Random springs in a harmonic Kekulé honeycomb lattice: the zero-point energy

Atoms of mass 1 on the infinite Kekulé honeycomb lattice (disjoint hexagons, joined by link bonds) have one displacement x each. A site has 2 hexagon bonds and 1 link bond. A bond costs ½K(x_i − x_j)², with K = 4 (hexagon) and 1 (link). Independently, with probability 1/5, each hexagon bond has its stiffness multiplied by 3.
Bound the quantum ground-state energy per atom, e, with ħ = 1.

Bounds and ranges, including those in percent, are rounded outwards (lower ends down, upper ends up). Gaps and other percentages come from the printed bounds.

Let ξ = 1 or 3 be the factor on a hexagon bond's stiffness, so that ξ_k = ⟨ξᵏ⟩ = 1.4, 2.6, 6.2, 17. With D the force-constant matrix in mass-weighted coordinates, e = ½ tr √D per atom. This is 1.39235 to 1.39242 if every ξ = 1, and 2.27676 to 2.27684 if every ξ = 3. It is jointly concave in the ξ's and, as a trace norm, jointly convex in their square roots. By Jensen's inequality, the uniform crystal with ξ = 1.4 gives e ≤ 1.6112, and that with ξ = 1.314 ≤ ⟨√ξ⟩² gives e ≥ 1.5668. Raising one ξ lowers D^(−1/2), and with it the slope of e in any other, so e is also concave in the probability. Two pure domains thus give e ≥ 4/5 × 1.39235 + 1/5 × 2.27676 ≥ 1.5692.

At most μ₀ = 1 mode per atom can have ω > 0. The moments μ_k = tr Dᵏ per atom are sums over closed walks on the springs. Staying on one has the weight K(1/m_i + 1/m_j), and stepping to another at the same atom ±K/m. Using one hexagon bond j times brings a factor ξ_j:
μ₁ = 1 + 8ξ₁ = 12.2
μ₂ = 2 + 16ξ₁ + 64ξ₂ + 32ξ₁² = 253.52
μ₃ = 4 + 48ξ₁ + 192ξ₂ + 96ξ₁² + 512ξ₃ + 768ξ₁ξ₂ = 6728.48
μ₄ = 8 + 128ξ₁ + 640ξ₂ + 448ξ₁² + 2048ξ₃ + 3072ξ₁ξ₂ + 4096ξ₄ + 8192ξ₁ξ₃ + 4608ξ₂² + 1024ξ₁²ξ₂ = 203715.904

Now 2e sums ω over the modes, and μ_k sums ω²ᵏ. By Hölder's inequality, e ≤ ½√(μ₀μ₁) ≤ 1.7465 and e ≥ ½√(μ₁³/μ₂) ≥ 1.3381. Polynomials that are nonnegative for ω ≥ 0 and have no odd power beyond ω, summed over the modes, do better:
(ω − 3)²(ω − 5)²(ω² + 16ω + 79) = ω⁶ − 83ω⁴ + 3811ω² − 15360ω + 17775 ≥ 0, so 30720e ≤ 17775μ₀ + 3811μ₁ − 83μ₂ + μ₃, or e ≤ 1.6262.
ω(ω − 3)²(ω − 6)²(11ω³ + 198ω² + 1251ω + 2916) = 11ω⁸ − 1026ω⁶ + 33291ω⁴ − 539460ω² + 944784ω ≥ 0, so 1889568e ≥ 539460μ₁ − 33291μ₂ + 1026μ₃ − 11μ₄, or e ≥ 1.4839.

Such polynomials with n double roots need the moments up to μ_2n, and the best roots are Gauss nodes. The moments are exact, from an expansion in the fluctuations of ξ with the listed number of terms.
n | μ_2n/μ_(2n−1) | terms | e ≥ | e ≤ | gap/upper bound | seconds from n − 1 to n
2 | 30.3 | 37 | 1.495 | 1.619 | 7.7% | 0.002
3 | 34.3 | 150 | 1.533 | 1.594 | 3.8% | 0.002
4 | 36.6 | 569 | 1.553 | 1.586 | 2.1% | 0.004
5 | 38.2 | 2084 | 1.5585 | 1.5809 | 1.4% | 0.008
6 | 39.5 | 7400 | 1.5652 | 1.5785 | 0.84% | 0.02
8 | 41.2 | 90422 | 1.5724 | 1.5775 | 0.32% | 0.4
10 | 42.2 | 1064372 | 1.57403 | 1.57699 | 0.19% | 6
11 | 42.6 | 3626533 | 1.57431 | 1.57683 | 0.16% | 20
In all, 1.57431 ≤ e ≤ 1.57683.

The random mixture lies 0.3% to 0.5% above two pure domains. At other probabilities, with n = 10:
probability | μ₁ | μ₂ | e ≥ | e ≤ | excess over domains
0.1 | 10.6 | 182.48 | 1.48265 | 1.48538 | 0.1% to 0.4%
0.25 | 13 | 290 | 1.6194 | 1.6226 | 0.3% to 0.6%
0.5 | 17 | 482 | 1.8439 | 1.8470 | 0.5% to 0.7%
0.75 | 21 | 690 | 2.06277 | 2.06558 | 0.3% to 0.5%
0.9 | 23.4 | 822.48 | 2.19092 | 2.19345 | 0.1% to 0.3%